Which orbitals give the best lower bound from a few operators: one Si–C σ bond of silylacetylene with its C1–C2–Si angle at 180°

Silylacetylene (C₂H₄Si, SMILES C#C[SiH3], with its heavy atoms numbered from the left), with its C1–C2–Si angle set to 180°. Bond lengths in Å: C2–Si 1.85. We keep 2 electrons in 2 atom-centred combinations of RHF/cc-pVDZ orbitals, and freeze the other 28. They are 1 = sp(C2→Si), 2 = sp(Si→C2).

Let a_p and b_p remove an up and a down electron from orbital p, and E_pq = a_p†a_q + b_p†b_q. Then H = Σ h_pq E_pq + ½ Σ (pq|rs) (E_pq E_rs − δ_qr E_ps) is defined by these rounded integrals, with h_pq = h_qp and (pq|rs) = (qp|rs) = (rs|pq). Any others are set to zero. That can drop small repulsion integrals, apart from their mean field, which we add to h. With that and the rounding, this H is only a model of the active space. Energies are in millihartree.
h11 = −1115, h22 = −631, h12 = −362
(11|11) = 774, (11|22) = 388, (22|22) = 433
(12|12) = 19
(11|12) = 24, (22|12) = 26

E₀ is the lowest energy of this finite-basis H for N↑ = 1 up and N↓ = 1 down electrons. Write u_p = a_p†a_p and d_p = b_p†b_p for the occupations. ⟨H⟩ is linear in the moments, the expectation values of normal-ordered products, which make up the reduced density matrices (RDMs). As H is real, we can take the state to be real, so that a product and its adjoint have the same moment. We also average every state over exchanging up and down, so that ⟨d1⟩ = ⟨u1⟩ and so on. Minimizing ⟨H⟩ over all values of the moments that meet a chosen set of necessary conditions is a semidefinite program, and gives a lower bound (the variational 2-RDM method, or bootstrap).

The N-representability conditions that we impose are:
- Sum rules: ⟨(N↑ − 1)X⟩ = ⟨(N↓ − 1)X⟩ = 0, where X is 1, a_p†a_q or b_p†b_q.
- Box bounds: a product of occupations has a moment between 0 and 1, and any other moment is within ±0.5.
- ⟨A†A⟩ ≥ 0 for each single operator A that is a product of one or two creators or annihilators.
- The square O†O has ⟨O†O⟩ ≥ 0 for every real combination O of the operators in a chosen basis, so that their moment matrix ⟨A†B⟩ is positive semidefinite. It has a block for each way of changing N↑ and N↓, up to exchanging them: a†a (with b†b and 1), a†b, aa, ba, a†a†, a†b†, a and a†. Complete blocks give the P (pair), Q (hole pair) and G (particle–hole) conditions. With only two electrons, P alone would already be exact.

This H is small enough to diagonalize, so we do that first. To make a trial state, we take the main kets of the exact lowest state, and optimize and round their amplitudes. This trial state, which we don't normalize, gives an upper bound. In its kets, pq creates the singlet pair a_p†b_q† + a_q†b_p†, and pp creates a_p†b_p†.
ψ = 100|11⟩ + 77|12⟩ + 44|22⟩
Its energy is U ≈ −1968.542, and its correlation energy, counted from the determinant of its most occupied natural orbitals, is 6.5. The orbitals hold 1.34 and 0.66 electrons. By the gap we mean U minus the lower bound, and by a gain or loss a rise or fall of the lower bound. We also solve with complete blocks beforehand, and use that bound and E₀ to judge our progress and decide when to stop.

We start with an empty basis. The bound is then −2170.0.

A complete block is the same condition in any orbitals, but a few operators are not, and nor are the box bounds. We add up to 8 operators in these orbitals, and then start again in localized orbitals that span the same space. To set that budget, we made a first run in each set of orbitals, not shown here. Each could go past 8 operators while its gap was still large, but had to stop once it had 20 or more. They added 6 and 7 respectively. We took the smallest number, but at least 8. At each step we look for single operators or small groups that would rule out the current minimizer, and shortlist them, mainly by cheap estimates that use ψ. We try each candidate by solving again, and keep the one that raises the bound most per operator. Those that we show or work through are picked afterwards: the winner, and a sample that favours large gains and violations. Choices are made before rounding, and ties or very near ties are broken arbitrarily. Gains, losses and computed bounds follow from the rounded gaps, so a very small gain or loss shows as zero. Moments, matrix entries, weights and other diagnostics are each rounded from unrounded values, so they can disagree in the last digits, or show as zero when small. Numbers are computed in floating point unless they are called proved. Proved bounds are rounded outwards, and the windows between them come from the printed numbers, as do percentages. By the minimizer we mean the optimal moments, taken near their analytic centre if they aren't unique.

The dual solution is a certificate: it writes ⟨H⟩ as the bound plus nonnegative terms, such as weighted squares. A term's slack is its value in ψ, so the slacks add up to the gap and show where the bound, or ψ, falls short. In a tight certificate, an operator's square can therefore have a large weight only if the operator nearly annihilates ψ. A certificate's split into squares isn't unique, so squares that we quote in different places can come from different splits. In tables, O combines the new operators, and perhaps some already in the basis, so that its square has a negative average at the minimizer.

Step 1. The gap is 201.5. We try 22 candidates, and show 6.
Terms with most slack, taking at most one from each block: 1344(0.5 − ⟨a1†a2⟩) has 46; 38(0.5 + ⟨a1†b2†b1a2⟩) has 28.
The off-diagonal moments that lower the minimizer's energy most, relative to ψ, are ⟨a1†a2⟩ = 0.5 (0.466 in ψ; coefficient −1448 in ⟨H⟩, counting every term with this moment), ⟨a1†b2†b1a2⟩ = −0.5 (0.25 in ψ; coefficient 38 in ⟨H⟩), ⟨a1†b1†b2a2⟩ = −0.5 (0.18 in ψ; coefficient 38 in ⟨H⟩) and ⟨d2a1†a2⟩ = 0 (0.14 in ψ; coefficient 104 in ⟨H⟩).
add | O | ⟨O†O⟩ | in ψ | gain
1, a1†a2, b1†b2 | a1†a2 + b1†b2 − 0.6 | −1.8 | 0.40 | 77.5
u1, a1†a2 | a1†a2 − 0.4 u1 | −0.24 | 0.065 | 90.9
u1, a1†a2, b1†b2 | a1†a2 + b1†b2 − 0.6 u1 | −1.8 | 0.45 | 113.6
a2†a1, u2 | u2 − 0.4 a2†a1 | −0.24 | 0.065 | 90.9
a1, a2 | a2 − 0.4 a1 | −0.24 | 0.065 | 90.9
a1†, a2† | a1† + 0.4 a2† | −0.24 | 0.065 | 90.9
We keep u1 and a1†a2. The operator u1 − 1.4 a1†a2 takes an electron from the antibonding combination of sp(C2→Si) and sp(Si→C2), φ1 − 1.4φ2 (where φ_p is orbital p), which holds only 0.004 up electrons. So its square averages to only 0.013 in ψ, against 0.67 for u1 alone. The new certificate has u1 in the square of a1†a2 − 0.86 u1, with weight 777, and its cross terms with u1 supply −1344 of the coefficient −1448 of ⟨a1†a2⟩ in ⟨H⟩.

Step 2. The gap is 110.6. We try 22 candidates, and show 7.
Off the diagonal, the energy is lowered most by ⟨a1†a2⟩ = 0.495 (0.466 in ψ; coefficient −1448 in ⟨H⟩), ⟨a1†b2†b1a2⟩ = −0.5 (0.25 in ψ; coefficient 38 in ⟨H⟩), ⟨a1†b1†b2a2⟩ = −0.5 (0.18 in ψ; coefficient 38 in ⟨H⟩) and ⟨d2a1†a2⟩ = −0.01 (0.14 in ψ; coefficient 104 in ⟨H⟩).
add | O | ⟨O†O⟩ | in ψ | gain
d1, b1†b2, b2†b1 | a1†a2 + 0.9 b1†b2 − 0.8 d1 + 0.4 b2†b1 | −1.6 | 0.54 | 46.0
b1†b2 | a1†a2 + b1†b2 − 0.9 u1 | −1.5 | 0.28 | 22.7
b2†b1 | a1†a2 − 0.9 u1 + 0.9 b2†b1 | −1.2 | 0.38 | 22.6
a1†b1, a1†b2, a2†b1 | a2†b1 − 0.9 a1†b2 + 0.5 a1†b1 | −1.1 | 0.43 | 82.0
a1†b1, a1†b2, a2†b1, a2†b2 | a2†b1 + 0.7 a1†b1 − 0.7 a2†b2 − 0.6 a1†b2 | −1.9 | 0.01 | 110.6
a1†b1†, a1†b2†, a2†b1†, a2†b2† | a2†b2† + 0.7 a1†b2† + 0.7 a2†b1† + 0.6 a1†b1† | −1.9 | 0.01 | 110.6
a1†b1†, a1†b2†, a2†b2† | a2†b2† + 0.9 a1†b1† + 0.5 a1†b2† | −1.1 | 0.43 | 82.0
We keep a1†b1, a1†b2, a2†b1 and a2†b2. The operator a2†b1 + 1.4 a1†b1 puts an electron into the bonding combination of sp(Si→C2) and sp(C2→Si), φ2 + 1.4φ1, which already holds 1.00 up electrons. So its square averages to only 0.0026 in ψ, against 0.42 for a2†b1 alone. The new certificate has a2†b1 in the square of a2†b1 + 0.66 a1†b1 − 0.66 a2†b2 − 0.04 a1†b2, with weight 513, and its cross terms with a2†b1 supply −676 of the coefficient −1448 of ⟨a1†a2⟩ in ⟨H⟩.

With 6 operators added, the bound is −1968.545 and the gap is 0.003. We stop here, because little is left to gain in this way.

For a proof in whole numbers, we take the conditions that we chose, and leave out operators or split blocks wherever that loses little. We then search for whole numbers near their sum-of-squares certificate for 20⟨H⟩, by lattice reduction and simulated annealing. Each Gram matrix Z below is given by its lower triangle. It is positive semidefinite, since in Gaussian elimination every pivot is positive, and so Σ Z_AB ⟨A†B⟩ ≥ 0.

a1†b2: 22791
a1†b1: −6720 12211
a2†b2: 6720 −380 12211
a2†b1: −380 6760 −6760 10251
Pivots: 22791, 10230, 9979, 0.24

Sum rules: (N↑ − 1)(−39371 − 43060 u1 + 27691 d1 + 2000 b1†b2 + 20871 d2)
Subtract the averages of all these from 20⟨H⟩. For example, these coefficients of 20⟨H⟩ split as follows:
⟨u1⟩: −44600 = 22462 (a†b) − 67062 (sum rules)
⟨a1†a2⟩: −28960 = −26960 (a†b) − 2000 (sum rules)
⟨u2⟩: −25240 = 35002 (a†b) − 60242 (sum rules)
⟨d1a1†a2⟩: 1920 = −80 (a†b) + 2000 (sum rules)
⟨a1†b2†b1a2⟩: 760 = 760 (a†b)
⟨a1†b1†b2a2⟩: 760 = 760 (a†b)
⟨d2a1†a2⟩: 2080 = 80 (a†b) + 2000 (sum rules)
The remainder is −39371 + 57820⟨u1u2⟩, which by the box bounds is at least −39371.
So E₀ ≥ −39371/20. The computed bound was −1968.545, so this shorter proof gives up 0.005.

With the trial state, we have proved −1968.550 ≤ E₀ ≤ −1968.541, a window of 0.009, or 0.14% of ψ's correlation energy. Our earlier diagonalization gave E₀ ≈ −1968.545, so the lower bound is off by 0.005 and the upper by 0.004.

Now take localized orbitals. In terms of the first set of orbitals χ, they are:
1 = σ(C2–Si) ≈ 0.82χ1 + 0.57χ2
2 = σ*(C2–Si) ≈ 0.57χ1 − 0.82χ2
The integrals are rounded afresh, so E₀ may change a little:
h11 = −1296, h22 = −449, h12 = −100
(11|11) = 632, (11|22) = 467, (22|22) = 418
(12|12) = 97
(11|12) = 100, (22|12) = 43

As before, we first diagonalize H, solve with complete blocks, and make a trial state:
ψ = 200|11⟩ − 13|22⟩ − |12⟩
Its energy is U ≈ −1966.365, and its correlation energy, counted from its first ket, is 6.4. The orbitals hold 1.99 and 0.01 electrons.

With the same starting basis, the bound is −2268.

Step 1. The gap is 302. We try 22 candidates, and show 11.
(a) The minimizer has ⟨a1†b2†b1a2⟩ = −0.5 (0.00 in ψ; coefficient 194 in ⟨H⟩), ⟨d2a1†a2⟩ = 0.5 (0.00 in ψ; coefficient 172 in ⟨H⟩), ⟨a1†a2⟩ = 0.25 (0.00 in ψ; coefficient −400 in ⟨H⟩), ⟨u1⟩ = 1, ⟨u2⟩ = 0, ⟨u1d1⟩ = 1, ⟨u1d2⟩ = 0, ⟨u2d2⟩ = 0 and ⟨d1a1†a2⟩ = −0.25. For O = a1†b1 − a1†b2 − a2†b2,
⟨O†O⟩ = [⟨u1⟩ − ⟨u1d1⟩] + [⟨u2⟩ − ⟨u1d2⟩] + [⟨u2⟩ − ⟨u2d2⟩] − 2[⟨a1†a2⟩ − ⟨d1a1†a2⟩] + 2⟨a1†b2†b1a2⟩ − 2⟨d2a1†a2⟩ = 0.00 + 0.00 + 0.00 − 1.00 − 1.00 − 1.00 = −3.00, against less than 0.01 in ψ.
Adding a1†b1, a1†b2 and a2†b2 would constrain ⟨d2a1†a2⟩ and ⟨a1†b2†b1a2⟩, whose box-bound terms have slack 114 + 97 = 211. They gain 211.
(b) The minimizer has ⟨u1u2⟩ = 0 and ⟨a1†b1†b2a2⟩ = −0.5. For O = b1†b2 + 0.9 a1†a2 − 0.9 u2 + 0.5 b2†b1,
⟨O†O⟩ = 1.81[⟨u2⟩ − ⟨u1u2⟩] + 0.81⟨u2⟩ + 0.25[⟨u1⟩ − ⟨u1u2⟩] + 1.8⟨a1†b2†b1a2⟩ − 2.7⟨d2a1†a2⟩ + 0.9⟨a1†b1†b2a2⟩ = 0.00 + 0.00 + 0.25 − 0.90 − 1.35 − 0.45 = −2.45, against 0.20 in ψ.
Adding a1†a2, u2, b1†b2 and b2†b1 would constrain ⟨d2a1†a2⟩, ⟨a1†b2†b1a2⟩ and ⟨a1†b1†b2a2⟩, whose box-bound terms have slack 114 + 97 + 84 = 295. They gain 300.
Gains from other candidates: a1†a2, u2 and b1†b2 → 211; a1†a2, b1†b2 and d2 → 211; a1†a2 and b2†b1 → 90; a1†a2 and d2 → 114; a1†b2 and a2†b1 → 91; b2a1 and b1a2 → 97; b2a1, b1a2 and b2a2 → 211; a1†b1†, a1†b2† and a2†b1† → 211; a1†b2† and a2†b1† → 97.
We keep a1†a2, u2, b1†b2 and b2†b1. To see why a1†a2 and b2†b1 go together, note that a1†a2|22⟩ = b2†b1|11⟩. These kets have amplitudes −13 and 200 in ψ, so they cancel in a1†a2 + 0.065 b2†b1. Its square averages to 0.000025 in ψ, against 0.0042 for a1†a2 alone. The new certificate has b2†b1 in the square of a1†a2 − 0.17 u2 + 0.09 b1†b2 + 0.08 b2†b1, with weight 1169, and its cross terms with b2†b1 supply all of the coefficient 194 of ⟨a1†b1†b2a2⟩ in ⟨H⟩.

Step 2. The gap is 1.686. We try 22 candidates, and show 10.
Terms with most slack: the square of a1†a2 − 0.46 u2 + 0.38 b1†b2 + 0.08 b2†b1 with weight 514 has 0.94.
add | O | ⟨O†O⟩ | in ψ | gain
a2†a1 | b1†b2 − 0.6 u2 + 0.1 a2†a1 | −0.0056 | 0.0029 | 0.151
d2 | a1†a2 − 0.6 d2 + 0.1 b2†b1 | −0.0056 | 0.0029 | 0.036
a1†b1, a1†b2, a2†b1 | a1†b2 − 0.4 a1†b1 − 0.1 a2†b1 | −0.010 | 0.0014 | 1.582
a1†b2, a2†b1, a2†b2 | a1†b2 + 0.4 a2†b2 − 0.1 a2†b1 | −0.010 | 0.0014 | 1.582
a1†b2, a2†b2 | a1†b2 + 0.6 a2†b2 | −0.0056 | 0.0038 | 0.812
b1a1, b2a1, b2a2 | b2a2 − 0.4 b2a1 + 0.1 b1a1 | −0.010 | 0.0014 | 1.582
b1a1, b2a2 | b2a2 + 0.1 b1a1 | −0.0064 | 0.0012 | 0.707
a1†b1†, a1†b2† | a1†b1† + 0.6 a1†b2† | −0.0056 | 0.0038 | 0.812
a1†b1†, a2†b1†, a2†b2† | a1†b1† + 0.4 a2†b1† + 0.1 a2†b2† | −0.010 | 0.0014 | 1.582
a1†b1†, a2†b2† | a1†b1† + 0.1 a2†b2† | −0.0064 | 0.0012 | 0.707
We keep a1†b1, a1†b2 and a2†b1. Note that a1†b2|22⟩ = −a2†b1|11⟩. These kets have amplitudes −13 and 200 in ψ, so they cancel in a1†b2 − 0.065 a2†b1. Its square averages to 0 in ψ, against 0.0042 for a1†b2 alone. The new certificate has a2†b1 in the square of a1†b2 − 0.07 a2†b1, with weight 816, and its cross terms with a2†b1 supply 109 of the coefficient 194 of ⟨a1†b1†b2a2⟩ in ⟨H⟩.

With 7 operators added, the bound is −1966.469 and the gap is 0.104. We stop here, because little is left to gain in this way.

For a proof in whole numbers, we take the conditions that we chose, and leave out operators or split blocks wherever that loses little. We then search for whole numbers near their sum-of-squares certificate for 20⟨H⟩, by lattice reduction and simulated annealing. Each Gram matrix Z below is given by its lower triangle. It is positive semidefinite, since in Gaussian elimination every pivot is positive, and so Σ Z_AB ⟨A†B⟩ ≥ 0.

a1†a2: 13075
b1†b2: 1940 309
u2: −731 −120 75
b2†b1: 877 129 −50 59
Pivots: 13075, 21, 28, 0.03

a1†b2: 16271
a1†b1: −2110 13943
a2†b1: −1063 0 71
Pivots: 16271, 13669, 0.16

Sum rules: (N↑ − 1)(−39330 − 24057 u1 + 26583 d1 + 3780 b1†b2 + 8360 d2)
Subtract the averages of all these from 20⟨H⟩. For example, these coefficients of 20⟨H⟩ split as follows:
⟨u1⟩: −51840 = 59 (a†a) + 14014 (a†b) − 65913 (sum rules)
⟨a1†a2⟩: −8000 = −4220 (a†b) − 3780 (sum rules)
⟨u1d1⟩: 12640 = −13943 (a†b) + 26583 (sum rules)
⟨d1a1†a2⟩: 8000 = 4220 (a†b) + 3780 (sum rules)
⟨a1†b2†b1a2⟩: 3880 = 3880 (a†a)
⟨a1†b1†b2a2⟩: 3880 = 1754 (a†a) + 2126 (a†b)
⟨d2a1†a2⟩: 3440 = −340 (a†a) + 3780 (sum rules)
The remainder is −39330 + 52300⟨u1u2⟩ + 79⟨u1d2⟩, which by the box bounds is at least −39330.
So E₀ ≥ −39330/20. The computed bound was −1966.469, so this shorter proof gives up 0.031.

With the trial state, we have proved −1966.500 ≤ E₀ ≤ −1966.364, a window of 0.136, or 2.1% of ψ's correlation energy. Our earlier diagonalization gave E₀ ≈ −1966.366, so the lower bound is off by 0.134 and the upper by 0.002.

Each set of orbitals has its own trial state, and complete blocks would leave them gaps of 0.003 and 0.001. So to compare them, we give how far each gap is above that:
operators added, at most | atom-centred orbitals | localized orbitals
0 | 201.5 | 302
1 | 201.5 | 302
3 | 110.6 | 302
4 | 110.6 | 1.685
6 | 0.000 | 1.685
7 | 0.000 | 0.103
The search in atom-centred orbitals stopped at 6 operators, so its column can't improve beyond that.